Raising a lower bound a few operators at a time: one N–F σ bond and two lone pairs of the molecule CC1=CN1F with its C2–N bond stretched to 1.80 Å, with one electron removed

The molecule C₃H₄FN (SMILES CC1=CN1F, with its heavy atoms numbered from the left), with its C2–N bond stretched from 1.44 to 1.80 Å. Bond lengths in Å: N–F 1.43. We keep 6 electrons in 4 localized RHF/6-31G orbitals, and freeze the other 32. Filled in the mean field: 1 = σ(N–F), 2 = p(F), 3 = p′(F). Empty: 4 = σ*(N–F).

Let a_p and b_p remove an up and a down electron from orbital p, and E_pq = a_p†a_q + b_p†b_q. Then H = Σ h_pq E_pq + ½ Σ (pq|rs) (E_pq E_rs − δ_qr E_ps) is defined by these rounded integrals, with h_pq = h_qp and (pq|rs) = (qp|rs) = (rs|pq). Any others are set to zero. That can drop small repulsion integrals, apart from their mean field, which we add to h. With that and the rounding, this H is only a model of the active space. Energies are in millihartree.
h11 = −4394, h22 = −4442, h33 = −4430, h44 = −2926, h12 = 9, h13 = −1, h14 = 923, h23 = −2, h24 = −42, h34 = 15
(11|11) = 797, (11|22) = 700, (11|33) = 698, (11|44) = 672, (22|22) = 904, (22|33) = 812, (22|44) = 551, (33|33) = 899, (33|44) = 550, (44|44) = 690
(12|12) = 47, (13|13) = 47, (14|14) = 203, (23|23) = 45, (24|24) = 22, (34|34) = 21
(11|12) = −2, (11|14) = −117, (11|24) = 6, (11|34) = −2, (22|12) = −3, (22|14) = −216, (22|23) = 2, (22|24) = 11, (22|34) = −3, (33|12) = −2, (33|14) = −215, (33|24) = 9, (33|34) = −4, (44|12) = −4, (44|14) = 17, (44|24) = 3
(12|24) = −28, (13|34) = −28, (14|24) = −6, (14|34) = 2

Here we take one electron away, and keep the same orbitals and geometry.

E₀ is the lowest energy of this finite-basis H for N↑ = 3 up and N↓ = 2 down electrons. Write u_p = a_p†a_p and d_p = b_p†b_p for the occupations. ⟨H⟩ is linear in the moments, the expectation values of normal-ordered products, which make up the reduced density matrices (RDMs). As H is real, we can take the state to be real, so that a product and its adjoint have the same moment. Minimizing ⟨H⟩ over all values of the moments that meet a chosen set of necessary conditions is a semidefinite program, and gives a lower bound (the variational 2-RDM method, or bootstrap).

The N-representability conditions that we impose are:
- Sum rules: ⟨(N↑ − 3)X⟩ = ⟨(N↓ − 2)X⟩ = 0, where X is 1, a_p†a_q or b_p†b_q.
- Products of occupations have the moments of some probability distribution over determinants. Any other moment has the box bounds ±0.5.
- The square O†O has ⟨O†O⟩ ≥ 0 for every real combination O of the operators in a chosen basis, so that their moment matrix ⟨A†B⟩ is positive semidefinite. It has a block for each way of changing N↑ and N↓: a†a (with b†b and 1), a†b, b†a, aa, ba, bb, a†a†, a†b†, b†b†, a, b, a† and b†. Complete blocks give the P (pair), Q (hole pair) and G (particle–hole) conditions.

This H is small enough to diagonalize, so we do that first. To make a trial state, we take the main kets of the exact lowest state, and optimize and round their amplitudes. This trial state, which we don't normalize, gives an upper bound. In its kets, pq creates the singlet pair a_p†b_q† + a_q†b_p†, pp creates a_p†b_p†, and a lone p creates a_p†.
ψ = 100|11 22 3⟩ − 14|14 22 3⟩ − 5|22 44 3⟩ + 3|13 22 4⟩ + |11 24 3⟩
Its energy is U ≈ −14839.444, and its correlation energy, counted from the determinant of its most occupied natural orbitals, is 11.5. The orbitals hold 1.95, 2.00, 1.00 and 0.05 electrons. By the gap we mean U minus the lower bound, and by a gain or loss a rise or fall of the lower bound. We also solve with complete blocks beforehand, and use that bound and E₀ to judge our progress and decide when to stop.

We start with these operators in the basis:
Complete blocks: a†a†, a†b†, b†b†
The bound is then −14932.4.

At each step we look for single operators or small groups that would rule out the current minimizer, and shortlist them, mainly by cheap estimates that use ψ. We try each candidate by solving again, and keep the one that raises the bound most per operator. Those that we show or work through are picked afterwards: the winner, and a sample that favours large gains and violations. Choices are made before rounding, and ties or very near ties are broken arbitrarily. Gains, losses and computed bounds follow from the rounded gaps, so a very small gain or loss shows as zero. Moments, matrix entries, weights and other diagnostics are each rounded from unrounded values, so they can disagree in the last digits, or show as zero when small. Numbers are computed in floating point unless they are called proved. Proved bounds are rounded outwards, and the windows between them come from the printed numbers, as do percentages. By the minimizer we mean the optimal moments, taken near their analytic centre if they aren't unique.

The dual solution is a certificate: it writes ⟨H⟩ as the bound plus nonnegative terms, such as weighted squares. A term's slack is its value in ψ, so the slacks add up to the gap and show where the bound, or ψ, falls short. In a tight certificate, an operator's square can therefore have a large weight only if the operator nearly annihilates ψ. A certificate's split into squares isn't unique, so squares that we quote in different places can come from different splits. If a square averages to −v at the minimizer, forcing it up to zero should raise the bound by about kv²/2, where k is its stiffness. A new operator often gains more than that, since it allows other squares too. One extra solve gives the stiffness of every square: 1/k = gᵀ(∇²Φ)⁻¹g, where g is the gradient of that average with respect to the independent moments, and Φ = −μ Σ log det is the interior-point solver's barrier, summed over the blocks and scalar inequalities, at the central path's point with μ = gap/200.

Step 1. The gap is 93.0. We try 12 candidates, and show 9.
Slack in each block or other part of the certificate, leaving out any that rounds to zero: determinants 1, a†b† 83, b†b† 9.
Terms with most slack, taking at most one from each block: the square of a1†b4† + 0.91 a1†b1† + 0.38 a4†b4† + 0.33 a4†b1† + … with weight 211 has 61.
add | lowest eigenvector of the enlarged matrix | eigenvalue −v | eigenvector's square in ψ | k | kv²/2 | gain
a1†a4, d4 | 0.7 d4 + 0.7 a1†a4 | −0.15 | 0.032 | 4800 | 54 | 43.0
a1†b1, a4†b4 | 0.9 a4†b4 − 0.5 a1†b1 | −0.021 | 0.040 | 46000 | 10 | 9.1
a1†b3, a4†b3 | 0.7 a1†b3 + 0.7 a4†b3 | −0.25 | 0 | 42 | 1.3 | 0.8
a1†b4, a4†b1, a4†b4 | 0.7 a4†b4 − 0.7 a1†b4 + 0.2 a4†b1 | −0.26 | 0.009 | 3800 | 128 | 90.4
a1†b4, a4†b4 | 0.7 a4†b4 − 0.7 a1†b4 | −0.20 | 0.018 | 3100 | 62 | 54.6
b1a1, b4a1 | b4a1 + 0.2 b1a1 | −0.030 | 0.0018 | 20000 | 9.0 | 5.0
b1a1, b4a1, b4a4 | 0.7 b4a1 + 0.7 b4a4 + 0.2 b1a1 | −0.26 | 0.009 | 3800 | 128 | 87.2
b3a1, b3a4 | 0.7 b3a4 − 0.7 b3a1 | −0.25 | 0.001 | 42 | 1.3 | 0.8
b4a1, b4a4 | 0.7 b4a1 + 0.7 b4a4 | −0.20 | 0.018 | 3100 | 62 | 54.6
We keep a1†b4, a4†b1 and a4†b4. To see why a4†b4 and a4†b1 go together, note that a4†b4|14 22 3⟩ = a4†b1|11 22 3⟩. These kets have amplitudes −14 and 100 in ψ, so they cancel in a4†b4 + 0.14 a4†b1. Its square averages to 0.00010 in ψ, against 0.019 for a4†b4 alone. The new certificate has a4†b1 in the square of a1†b4 − 0.68 a4†b4 − 0.15 a4†b1, with weight 999, and its cross terms with a4†b1 supply 291 of the coefficient 406 of ⟨a1†b1†b4a4⟩ in ⟨H⟩.

Step 2. The gap is 2.611. We try 19 candidates, and show 10.
Slack by part: a†b 0.08, a†b† 1.81, b†b† 0.72.
Terms with most slack: the square of a2†b2† + 0.95 a3†b3† − 0.44 a1†b2† + 0.34 a1†b4† + … with weight 79 has 1.4; the square of b1†b3† − 0.21 b2†b3† + 0.15 b3†b4† + … with weight 107 has 0.6.
(a) The minimizer has ⟨d4a2†a4⟩ = 0.048 (0.00 in ψ; coefficient 6 in ⟨H⟩, counting every term with this moment), ⟨d4⟩ = 0.020, ⟨u2d4⟩ = 0.020 and ⟨u4d4⟩ = 0.00. For O = a2†b4 + 0.8 a4†b4,
⟨O†O⟩ = [⟨d4⟩ − ⟨u2d4⟩] + 0.64[⟨d4⟩ − ⟨u4d4⟩] − 1.6⟨d4a2†a4⟩ = 0.000 + 0.013 − 0.077 = −0.064, against 0.012 in ψ.
Adding a2†b4 would give the enlarged matrix the lowest eigenvalue −0.063, whose eigenvector's square has stiffness 290, which suggests a gain of 0.58. It gains 0.548.
(b) The minimizer has ⟨a1†b2†b4a4⟩ = 0.06 (0.00 in ψ; coefficient −12 in ⟨H⟩). For A = a1†b4, B = a4†b2 and C = a4†b1,
⟨A†A⟩ = ⟨d4⟩ − ⟨u1d4⟩ = 0.0028
⟨A†B⟩ = −⟨a1†b2†b4a4⟩ = −0.063, ⟨B†B⟩ = ⟨d2⟩ − ⟨u4d2⟩ = 0.95
⟨A†C⟩ = −⟨a1†b1†b4a4⟩ = 0.051, ⟨B†C⟩ = ⟨b1†b2⟩ − ⟨u4b1†b2⟩ = 0.01, ⟨C†C⟩ = ⟨d1⟩ − ⟨u4d1⟩ = 0.94
So O = A + 0.07B − 0.05C has ⟨O†O⟩ = −0.0042, against 0.0047 in ψ.
Adding a4†b2 would give eigenvalue −0.0065 and stiffness 23000, so we expect 0.49. It gains 0.481.
(c) The minimizer has ⟨b1†b4⟩ = −0.132 (−0.125 in ψ; coefficient 1846 in ⟨H⟩) and ⟨d1d4⟩ = 0.0017 (0.0001 in ψ). For A = b1†b4, B = d1 and C = a4†a1,
⟨A†A⟩ = ⟨d4⟩ − ⟨d1d4⟩ = 0.0181
⟨A†B⟩ = ⟨b1†b4⟩ = −0.132, ⟨B†B⟩ = ⟨d1⟩ = 0.97
⟨A†C⟩ = ⟨a1†b1†b4a4⟩ = −0.051, ⟨B†C⟩ = ⟨d1a1†a4⟩ = −0.15, ⟨C†C⟩ = ⟨u1⟩ − ⟨u1u4⟩ = 0.96
So O = A + 0.15B + 0.1C has ⟨O†O⟩ = −0.0048, against 0.00086 in ψ.
Adding a4†a1, d1 and b1†b4 would give eigenvalue −0.0054 and stiffness 140000, so we expect 2.0. They gain 1.074.
Gains from other candidates: a2†a4 and d3 → 0.374; a1†b2 → 0.424; a2†b2 → 0.208; a3†b3 → 0.026; a3†b4 → 0.143; a4†b3 → 0.005; b4a2, b4a3 and b4a4 → 0.569.
We keep a2†b4, which moves an electron from σ*(N–F) to p(F) and flips its spin. Since a2†b4 puts an electron into the nearly full p(F), it nearly annihilates ψ, and its square averages to about 0 there. The new certificate has a2†b4 in the square of a2†b4 + 0.14 a1†b4 + …, with weight 902.

Step 3. The gap is 2.063. We try 18 candidates, and show 7.
The minimizer has ⟨d1d4⟩ = 0.0020 (0.0001 in ψ) and ⟨b1†b4⟩ = −0.131 (−0.125 in ψ; coefficient 1846 in ⟨H⟩). For A = b1†b4, B = d1 and C = a4†a1,
⟨A†A⟩ = ⟨d4⟩ − ⟨d1d4⟩ = 0.0179
⟨A†B⟩ = ⟨b1†b4⟩ = −0.131, ⟨B†B⟩ = ⟨d1⟩ = 0.97
⟨A†C⟩ = ⟨a1†b1†b4a4⟩ = −0.051, ⟨B†C⟩ = ⟨d1a1†a4⟩ = −0.15, ⟨C†C⟩ = ⟨u1⟩ − ⟨u1u4⟩ = 0.96
So O = A + 0.15B + 0.1C has ⟨O†O⟩ = −0.0047, against 0.00086 in ψ.
Adding a4†a1, d1 and b1†b4 would give eigenvalue −0.0054 and stiffness 120000, so we expect 1.7. They gain 0.817.
Other candidates:
add | eigenvector | −v | in ψ | k | kv²/2 | gain
a3†a4, d4 | 0.7 a3†a4 + 0.7 d4 | −0.035 | 0.010 | 730 | 0.45 | 0.158
a1†b2 | 0.7 a1†b4 − 0.6 a4†b4 + 0.4 a1†b2 − 0.1 a2†b4 + … | −0.0054 | 0.0039 | 30000 | 0.44 | 0.728
a2†b3 | 0.7 a2†b3 − 0.7 a4†b4 − 0.1 a4†b1 − 0.07 a1†b4 + … | −0.043 | 0.0004 | 11 | 0.010 | 0.007
a3†b4 | 0.7 a3†b4 − 0.7 a4†b4 − 0.1 a4†b1 − 0.08 a1†b4 + … | −0.066 | 0.0028 | 280 | 0.61 | 0.229
a4†b2 | 0.7 a1†b4 − 0.7 a4†b4 − 0.1 a4†b1 + 0.08 a4†b2 + … | −0.0066 | 0.0056 | 23000 | 0.50 | 0.838
b4a3, b4a4 | 0.8 b4a4 + 0.6 b4a3 | −0.041 | 0.010 | 530 | 0.45 | 0.188
We keep a4†b2, which moves an electron from p(F) to σ*(N–F) and flips its spin.

Step 4. The gap is 1.225. We try 16 candidates, and show 7.
(a) The minimizer has ⟨u1b1†b4⟩ = −0.145 (−0.133 in ψ; coefficient −234 in ⟨H⟩), ⟨u1d4⟩ = 0.0171 (0.0187 in ψ) and ⟨u1d1⟩ = 0.94. For O = b4a1 + 0.15 b1a1,
⟨O†O⟩ = ⟨u1d4⟩ + 0.0225⟨u1d1⟩ + 0.3⟨u1b1†b4⟩ = 0.0171 + 0.0212 − 0.0435 = −0.0052, against 0.00019 in ψ.
Adding b1a1 and b4a1 would give eigenvalue −0.0053 and stiffness 100000, so we expect 1.4, except that a gain can't exceed the gap. They gain 0.489.
(b) The minimizer has ⟨b1†b4⟩ = −0.137 (−0.125 in ψ; coefficient 1846 in ⟨H⟩) and ⟨d4⟩ = 0.0197 (0.0211 in ψ). For A = b1†b4, B = d1 and C = a4†a1,
⟨A†A⟩ = ⟨d4⟩ − ⟨d1d4⟩ = 0.0195
⟨A†B⟩ = ⟨b1†b4⟩ = −0.137, ⟨B†B⟩ = ⟨d1⟩ = 0.96
⟨A†C⟩ = ⟨a1†b1†b4a4⟩ = −0.049, ⟨B†C⟩ = ⟨d1a1†a4⟩ = −0.15, ⟨C†C⟩ = ⟨u1⟩ − ⟨u1u4⟩ = 0.95
So O = A + 0.15B + 0.1C has ⟨O†O⟩ = −0.0048, against 0.00086 in ψ.
Adding a4†a1, d1 and b1†b4 would give eigenvalue −0.0053 and stiffness 130000, so we expect 1.8, except that a gain can't exceed the gap. They gain 0.504.
Gains from other candidates: u1 and b1†b4 → 0.185; a3†b1 → 0.142; a3†b3 → 0.150; a3†b3 and a4†b3 → 0.488; a3†b4 → 0.172.
We keep b1a1 and b4a1. Note that b4a1|14 22 3⟩ = b1a1|11 22 3⟩. These kets have amplitudes −14 and 100 in ψ, so they cancel in b4a1 + 0.14 b1a1. Its square averages to 0.00010 in ψ, against 0.019 for b4a1 alone. The new certificate has b1a1 in the square of b4a1 + 0.14 b1a1, with weight 148.

Step 5. The gap is 0.736. We try 26 candidates, and show 7.
Terms with most slack: the square of a3†b3† + 0.44 a1†b4† + 0.35 a2†b2† + 0.24 a3†b4† + … with weight 198 has 0.42.
The minimizer has ⟨d4a3†a4⟩ = −0.023 (0.000 in ψ; coefficient 0 in ⟨H⟩), ⟨d4⟩ = 0.020, ⟨u3d4⟩ = 0.020 and ⟨u4d4⟩ = 0.002. For O = a3†b4 − 0.7 a4†b4,
⟨O†O⟩ = [⟨d4⟩ − ⟨u3d4⟩] + 0.49[⟨d4⟩ − ⟨u4d4⟩] + 1.4⟨d4a3†a4⟩ = 0.000 + 0.009 − 0.032 = −0.023, against 0.0092 in ψ.
Adding a3†b4 would give eigenvalue −0.027 and stiffness 410, so we expect 0.15. It gains 0.104.
Other candidates:
add | eigenvector | −v | in ψ | k | kv²/2 | gain
u1, a1†a4, b4†b3 | 0.7 b4†b3 + 0.7 a1†a4 + 0.1 u1 | −0.062 | 0.0029 | 150 | 0.29 | 0.095
a3†a4, d3 | 0.7 a3†a4 − 0.7 d3 | −0.025 | 0.0009 | 330 | 0.10 | 0.050
a4†b3 | 0.7 a4†b3 − 0.7 a1†b4 + 0.1 a4†b4 + 0.05 a4†b1 + … | −0.065 | <0.0001 | 170 | 0.36 | 0.116
b3a1 | 0.7 b4a1 + 0.7 b3a1 + 0.1 b1a1 | −0.013 | 0.0004 | 1200 | 0.10 | 0.100
b3a1, b4a4 | 0.7 b3a1 + 0.7 b4a4 + 0.1 b4a1 + 0.05 b1a1 | −0.064 | 0.0004 | 170 | 0.35 | 0.132
b3a4 | 0.8 b4a1 + 0.6 b3a4 + 0.1 b1a1 | −0.0023 | 0.00037 | 350 | 0.001 | 0.002
We keep a4†b3, which moves an electron from p′(F) to σ*(N–F) and flips its spin.

Step 6. The gap is 0.620. We try 24 candidates, and show 7.
(a) The minimizer has ⟨d3a3†a4⟩ = 0.026 (0.000 in ψ; coefficient −8 in ⟨H⟩), ⟨a3†b3†b4a4⟩ = −0.018 (0.000 in ψ; coefficient 42 in ⟨H⟩), ⟨u4⟩ = 0.031, ⟨d3⟩ = 0.004, ⟨u3u4⟩ = 0.029 and ⟨d3d4⟩ = 0.00. For O = a3†a4 − 0.8 d3 + 0.6 b4†b3,
⟨O†O⟩ = [⟨u4⟩ − ⟨u3u4⟩] + 0.64⟨d3⟩ + 0.36[⟨d3⟩ − ⟨d3d4⟩] − 1.6⟨d3a3†a4⟩ + 1.2⟨a3†b3†b4a4⟩ = 0.002 + 0.003 + 0.001 − 0.042 − 0.022 = −0.058, against 0.0017 in ψ.
Adding a3†a4, d3 and b4†b3 would give eigenvalue −0.029 and stiffness 470, so we expect 0.20. They gain 0.183.
(b) The minimizer has ⟨d4⟩ = 0.020, ⟨u3d4⟩ = 0.020 and ⟨u4d3⟩ = 0.004. For O = a3†b4 − a4†b3,
⟨O†O⟩ = [⟨d4⟩ − ⟨u3d4⟩] + [⟨d3⟩ − ⟨u4d3⟩] + 2⟨a3†b3†b4a4⟩ = 0.000 + 0.000 − 0.036 = −0.036, against 0 in ψ.
Adding a3†b4 would give eigenvalue −0.032 and stiffness 560, so we expect 0.29. It gains 0.266.
Gains from other candidates: a1†b3 → 0.004; a2†b3 → 0.002; a3†b3 → 0.206; b3a3, b4a3 and b3a4 → 0.203; b3a4 → 0.003.
We keep a3†b4, which moves an electron from σ*(N–F) to p′(F) and flips its spin. Since a3†b4 takes an electron from the nearly empty σ*(N–F), it nearly annihilates ψ, and its square averages to about 0 there. The new certificate has a3†b4 in the square of a3†b4 − 0.013 a4†b3 + …, with weight 772, and its cross terms with a3†b4 supply 20 of the coefficient 42 of ⟨a3†b3†b4a4⟩ in ⟨H⟩.

With 9 operators added, the bound is −14839.798 and the gap is 0.354. We stop here, because little is left to gain in this way.

To judge what completing one block would gain, we can add up kv²/2 over the negative eigenvectors that it would have at the last minimizer:
block | lowest eigenvalue | Σ kv²/2 | gain
a†a | −0.016 | 0.079 | 0.230
a†b | −0.018 | 0.12 | 0.238
b†a | 0 | 0 | 0.000
aa | 0.0020 | 0 | 0.000
ba | −0.015 | 0.12 | 0.179
bb | 0 | 0 | 0.000
Completing every block, which gives all of P, Q and G, would leave a gap of 0.112. Adding the T1 and T2 conditions as well, ⟨O†O + OO†⟩ ≥ 0 for every cubic O, would leave 0.112.

To see which of the first 5 choices still matter, we take each out of the final basis in turn:
operators | gain when added | loss if removed now
a1†b4, a4†b1, a4†b4 | 90.4 | 87.3
a2†b4 | 0.548 | 0.511
a4†b2 | 0.838 | 1.199
b1a1, b4a1 | 0.489 | 0.466
a4†b3 | 0.116 | 0.278

Call an orbital full if it holds over 1.5 electrons in ψ, empty if under 0.5, and otherwise half-full. This is what the bound loses when a whole class of operators is taken out of the basis, leaving aside the constant and any linear operators:
takes electrons from | puts them into | operators | loss
empty | full | 2 | 87.2
empty | half-full | 1 | 0.266
full | empty | 2 | 25.08
half-full | empty | 1 | 0.278
empty | empty | 1 | 80.4
full, full | – | 1 | 0.466
empty, full | – | 1 | 0.466
– | full, full | 6 | 733
– | full, half-full | 8 | 472
– | empty, full | 8 | 950
– | empty, half-full | 4 | 397
– | half-full, half-full | 1 | 148.3
– | empty, empty | 1 | 93.9

A cheaper search takes the candidate with the highest score per operator at each step, without trying the others. Let −v be the lowest eigenvalue that the candidate's block would have at the minimizer, and s the average in ψ of that eigenvector's square. From the same start, each score picks up to 9 operators, and stops sooner if it finds no candidate that fits. These are its picks, and the gap after each:
By the violation v: a1†b3 and a4†b3 → 92.2; a4†b2 → 92.2; a1†b4 and a4†b4 → 38.0; a4†b1 → 2.060; a2†b4 → 1.196; a3†b3 → 0.715; a3†b4 → 0.507.
By the relative violation v/(v + s): a1†b3 and a2†b3 → 93.0; a2†b4 → 93.0; a3†b1 → 92.9; a3†b4 → 92.8; a4†b3 → 92.0; a1†b4 → 92.0; a2†b2 → 91.9; a4†b4 → 37.7.
By their product v²/(v + s): a1†b3 and a4†b3 → 92.2; a1†b4 and a4†b4 → 38.0; a4†b1 → 2.604; a2†b4 → 2.054; a3†b4 → 1.632; a3†b3 → 1.470; a3†b1 → 1.063.
By the estimate kv²/2, capped at gap × v/(v + s): a1†b4 and a4†b4 → 38.4; a4†b1 → 2.611; a4†a1, d1 and b1†b4 → 1.537; a4†b2 → 1.089; a4†b3 → 0.910; a3†b3 → 0.632.
The search above left 0.354 after 9 operators.

For a proof in whole numbers, we take the conditions that we chose, and leave out operators or split blocks wherever that loses little. We then search for whole numbers near their sum-of-squares certificate for 100⟨H⟩, by lattice reduction and simulated annealing. Each Gram matrix Z below is given by its lower triangle. It is positive semidefinite, since in Gaussian elimination every pivot is positive, and so Σ Z_AB ⟨A†B⟩ ≥ 0.

a1†b4: 179908
a2†b4: −1790 90331
a4†b4: −44058 1124 54234
a3†b4: 1020 150 −462 44588
a4†b1: −14884 182 9597 −43 2047
a4†b3: −101 0 234 −957 36 91
a4†b2: 392 −733 −731 −40 −119 0 16
Pivots: 179908, 90313, 43439, 44581, 0.03, 62, 0.02

b4a1: 14194
b1a1: 1932 263
Pivots: 14194, 0.03

a1†a4†: 397963
a1†a3†: 100 397946
a3†a4†: −200 −100 397943
a2†a3†: 0 −400 −300 397911
Pivots: 397963, 397946, 397943, 397910

a1†b4†: 101065
a3†b3†: −2800 52754
a3†b1†: 0 100 50707
a2†b2†: −2800 4500 0 46963
a2†b1†: 0 0 −75 133 44127
a3†b2†: 0 0 233 125 0 41444
a2†b4†: −1195 0 0 1672 −40052 0 40071
a2†b3†: 0 −75 0 200 100 4500 −595 37959
a3†b4†: 660 −695 −39952 0 0 1472 75 0 33059
a4†b1†: 20300 −2800 −19 −2800 −62 0 −600 0 200 30793
a1†b1†: −32084 4700 −360 4700 795 0 0 0 0 9479 27571
a4†b4†: −21179 1143 157 1467 −418 −40 762 0 −281 −7155 5416 4785
a1†b2†: 1172 0 0 695 4700 −360 −2800 0 0 0 233 −208 1246
a1†b3†: −495 −360 4700 0 0 0 0 795 −2800 0 100 99 0 1012
a4†b2†: −600 0 0 438 −2800 −119 2200 0 0 −86 0 141 −421 0 250
a4†b3†: 200 −219 −2800 0 0 0 0 238 2100 136 0 −61 0 −321 0 166
Pivots: 101065, 52676, 50707, 46514, 44127, 41443, 3637, 37397, 1502, 26498, 6839, 0.07, 73, 5.6, 7.0, 0.04

b2†b3†: 4934
b1†b2†: −200 405
b1†b4†: 0 −172 98
b1†b3†: −433 0 −5 77
b2†b4†: −105 116 −33 0 48
b3†b4†: −128 0 0 16 0 4
Pivots: 4934, 397, 23, 31, 3.6, 0.03

Sum rules: (N↑ − 3)(400 a1†a2 − 37600 a1†a4 + 1200 a2†a4 − 600 a3†a4 − 866 b1†b2 − 200 b1†b3 + 36904 b1†b4 − 1144 b2†b4 + 590 b3†b4) + (N↓ − 2)(−1990 a1†a2 + 720 a1†a3 − 42358 a1†a4 + 150 a2†a3 + 1324 a2†a4 − 362 a3†a4 + 466 b1†b2 − 400 b1†b3 − 37368 b1†b4 + 1544 b2†b4 − 390 b3†b4)
Subtract the averages of all these from 100⟨H⟩. For example, these coefficients of 100⟨H⟩ split as follows:
⟨a1†a4⟩: 184600 = −200 (a†a†) + 24884 (a†b†) + 159916 (sum rules)
⟨b1†b4⟩: 184600 = 19194 (a†b) + 238486 (a†b†) + 264 (b†b†) − 73344 (sum rules)
⟨u2a1†a4⟩: −37600 = −37600 (sum rules)
⟨u3a1†a4⟩: −37400 = 200 (a†a†) − 37600 (sum rules)
⟨d2a1†a4⟩: −43200 = −842 (a†b†) − 42358 (sum rules)
⟨u2b1†b4⟩: −43200 = −80104 (a†b†) + 36904 (sum rules)
The part of the remainder that has only occupations is −2111301 + 487403⟨u1⟩ + 122831⟨u2⟩ + 928764⟨u3⟩ + 539300⟨u4⟩ − 287669⟨d1⟩ − 348926⟨d2⟩ − 346185⟨d3⟩ − 482531⟨d4⟩ + 65300⟨u1u2⟩ − 332846⟨u1u3⟩ − 351063⟨u1u4⟩ + 51866⟨u1d1⟩ + 68754⟨u1d2⟩ + 68788⟨u1d3⟩ + 131849⟨u1d4⟩ − 321211⟨u2u3⟩ + 52900⟨u2u4⟩ + 25873⟨u2d1⟩ + 43437⟨u2d2⟩ + 43241⟨u2d3⟩ + 105360⟨u2d4⟩ − 345043⟨u3u4⟩ + 19093⟨u3d1⟩ + 39756⟨u3d2⟩ + 37146⟨u3d3⟩ + 66529⟨u3d4⟩ + 38454⟨u4d1⟩ + 54866⟨u4d2⟩ + 54925⟨u4d3⟩ + 118449⟨u4d4⟩ + 64895⟨d1d2⟩ + 65023⟨d1d3⟩ + 46802⟨d1d4⟩ + 71766⟨d2d3⟩ + 52852⟨d2d4⟩ + 52896⟨d3d4⟩.
Its lowest values on determinants are −1483981 on u1u2u3d1d2, −1483981 on u2u3u4d1d2, −1483980 on u1u2u3d2d4, −1483968 on u2u3u4d2d4, −1483967 on u1u2u3d3d4 and −1483964 on u1u2u4d2d3.
Every other moment cancels.
So E₀ ≥ −1483981/100. The computed bound was −14839.798, so this shorter proof gives up 0.012.

With the trial state, we have proved −14839.810 ≤ E₀ ≤ −14839.443, a window of 0.367, or 3.2% of ψ's correlation energy. Our earlier diagonalization gave E₀ ≈ −14839.556, so the lower bound is off by 0.254 and the upper by 0.113.